Temple's bound for Li₃H₃¹¹⁺ as a piece of the triangular lattice

Nuclei 1–6, of charges 3, 1, 3, 1, 1, 3, are fixed in the xy plane at (0,2), (1,1), (2,0), (2,2), (3,1) and (4,2), with x in units of 0.6 and y in units of 0.6√3. An electron in ℝ³, at distances r₁, …, r₆ from them, has H = −½Δ − 3/r₁ − 1/r₂ − 3/r₃ − 1/r₄ − 1/r₅ − 3/r₆ in atomic units. We enclose its ground energy E from a trial function's mean ⟨H⟩ and variance σ².

Bounds are rounded outwards (lower ones down, upper ones up), and gaps come from the printed numbers. Each basis's ⟨H⟩ and Eckart's numerator are rounded up, and ρ and Eckart's denominator down.

The point group D₃h makes the sites within {1,3,6} and {2,4,5} equivalent. The distances, which the sums use unrounded, are
site | to 1 | to 2 | to 3 | to 4 | to 5 | to 6 | others' charge/distance, summed | ⟨H⟩ in its 1s orbital
1 | 0 | 1.2 | 2.4 | 1.2 | 2.08 | 2.4 | 4.65 | −9.14
2 | 1.2 | 0 | 1.2 | 1.2 | 1.2 | 2.08 | 8.11 | −7.21

The ground state has no node, so the group leaves it unchanged, and all trial functions below are invariant too. If ρ is at most the next level of that symmetry, then ⟨(H−E)(H−ρ)⟩ ≥ 0, so E ≥ ⟨H⟩ − σ²/(ρ − ⟨H⟩) once ⟨H⟩ < ρ. Birman–Schwinger with N Sturmian shells on each of the 6 sites and a bounded tail certifies these floors under the first three such levels:
N | lowest | second | third | time
2 | −18.1 | −11.5 | −10.2 | 30 ms
4 | −11.9 | −8.52 | −5.80 | 20 ms
6 | −10.2 | −8.02 | −5.16 | 30 ms
8 | −9.83 | −7.77 | −5.03 | 70 ms
12 | −9.67 | −7.63 | −4.96 | 0.3 s
19 | −9.616 | −7.568 | −4.940 | 5.2 s
So take ρ = −7.57.

As a first trial function u, add up
10e^(−3rᵢ²) + 9e^(−20rᵢ²) for i = 1,3,6;
e^(−0.6rᵢ²) + 3e^(−3rᵢ²) for i = 2,4,5.
With T = −½Δ and V = T − H, normalized u has ⟨T⟩ = 3.38, ⟨V⟩ = 12.86, ‖Tu‖² = 50.85, 2⟨Tu,Vu⟩ = 164.24 and ⟨V²⟩ = 219.49. So ⟨H⟩ is in [−9.48, −9.47] and σ² = ‖Hu‖² − ⟨H⟩² ≈ 50.85 − 164.24 + 219.49 − 89.80, from unrounded integrals, is at most 16.3, which gives E ≥ −9.48 − 16.3/1.9 ≥ −18.1.

Now give each site Gaussians with exponents 0.15×2.5ʲ, j = 0–31 for s, 1–10 for p, 1–6 for d and 2–4 for f, and keep their combinations of that symmetry; the interval integrals take 6.5 s. Temple uses the Ritz vector, and Lehmann's bound is Temple's maximized over the basis, which grows in j or in angular momentum, whichever gives the smaller σ². The split is the percentage of σ² within 0.05 of a site, from 0.05 to 0.5, and beyond 0.5 (uncertified).
basis | size | ⟨H⟩ | σ² ≤ | split | Temple | Lehmann | its gap/(−E)
s, j≤3 | 8 | −9.226 | 10.6 | 39/52/9 | −15.63 | −11.41 | 23%
sp, j≤3 | 14 | −9.274 | 9.95 | 41/52/7 | −15.12 | −10.74 | 15%
spd, j≤3 | 26 | −9.296 | 10.7 | 42/51/7 | −15.50 | −10.69 | 15%
spd, j≤6 | 50 | −9.583 | 10.8 | 88/12/<1 | −14.95 | −10.01 | 4.4%
spd, j≤10 | 66 | −9.5959 | 2.28 | 100/<1/<1 | −10.722 | −9.694 | 1.0%
spd, j≤15 | 76 | −9.5959 | 0.242 | 99/<1/1 | −9.716 | −9.628 | 0.33%
spd, j≤20 | 86 | −9.59596 | 0.0261 | 94/2/4 | −9.6089 | −9.6057 | 0.10%
spd, j≤25 | 96 | −9.59596 | 0.00426 | 61/14/25 | −9.5981 | −9.5979 | 0.020%
spd, j≤31 | 108 | −9.595966 | 0.00195 | 14/32/54 | −9.59693 | −9.59671 | 0.0078%
spdf, j≤31 | 120 | −9.596010 | 0.000450 | 37/25/38 | −9.59624 | −9.59622 | 0.0022%
In the last row Temple's bound is 0.000450/2.03 ≈ 0.00022 under ⟨H⟩, and beats the Sturmian floor −9.616.

Raising the top exponent from 1431 to 139698 divides σ² by 9.4 and lifts Temple's bound by 1.0, while the unrounded ⟨H⟩ moves by 6×10⁻⁵. A missing cusp costs variance in proportion to (charge × ψ)² at the site. The best ψ has |ψ| = 1.4 at {1,3,6} and |ψ| = 0.38 at {2,4,5}, which, counting every site, predicts shares of 99% and 1%; within 0.05 of the sites, the row spd, j≤10 has 99% and 1%. In the row spd, j≤6, Lehmann's vector cuts Temple's error, measured from −9.596010, 13-fold although only 49% of it is the wanted state; 51% is the last row's second Ritz state, at −7.55.

Leaving out some of the 120 functions moves the two unrounded bounds as follows:
left out | ⟨H⟩ rises by | Lehmann falls by
j>10 | 6.1×10⁻⁵ | 0.095
exponents up to 0.375 | 3.2×10⁻⁵ | 0.00013
p | 0.0040 | 0.033
d | 0.0011 | 0.0084
f | 4.4×10⁻⁵ | 0.00050
those on {1,3,6} | 0.54 | 0.24
those on {2,4,5} | 0.021 | 0.019

The second level's floor from N = 2, −11.5, is under E itself and can't serve as ρ. With ρ = −8.52 from N = 4, Temple's last gap would be 0.00042 in place of 0.00022. Ignoring symmetry, ρ couldn't exceed the first excited level, about −9.224 (uncertified), which would widen the gap at least 5.4-fold. Lehmann's method with two levels under ρ = −4.94 gives E ≥ −9.59610. Its floor for the second level of this symmetry, with the second Ritz value, puts that level in [−7.54623, −7.54607], which is [2.04978, 2.05003] above E. By Eckart's inequality, at most (⟨H⟩ − E)/(ρ − E) ≤ 9.0×10⁻⁵/2.02 ≤ 4.5×10⁻⁵ of the last Ritz vector's squared norm lies outside the true state. Altogether −9.5961 ≤ E ≤ −9.59601.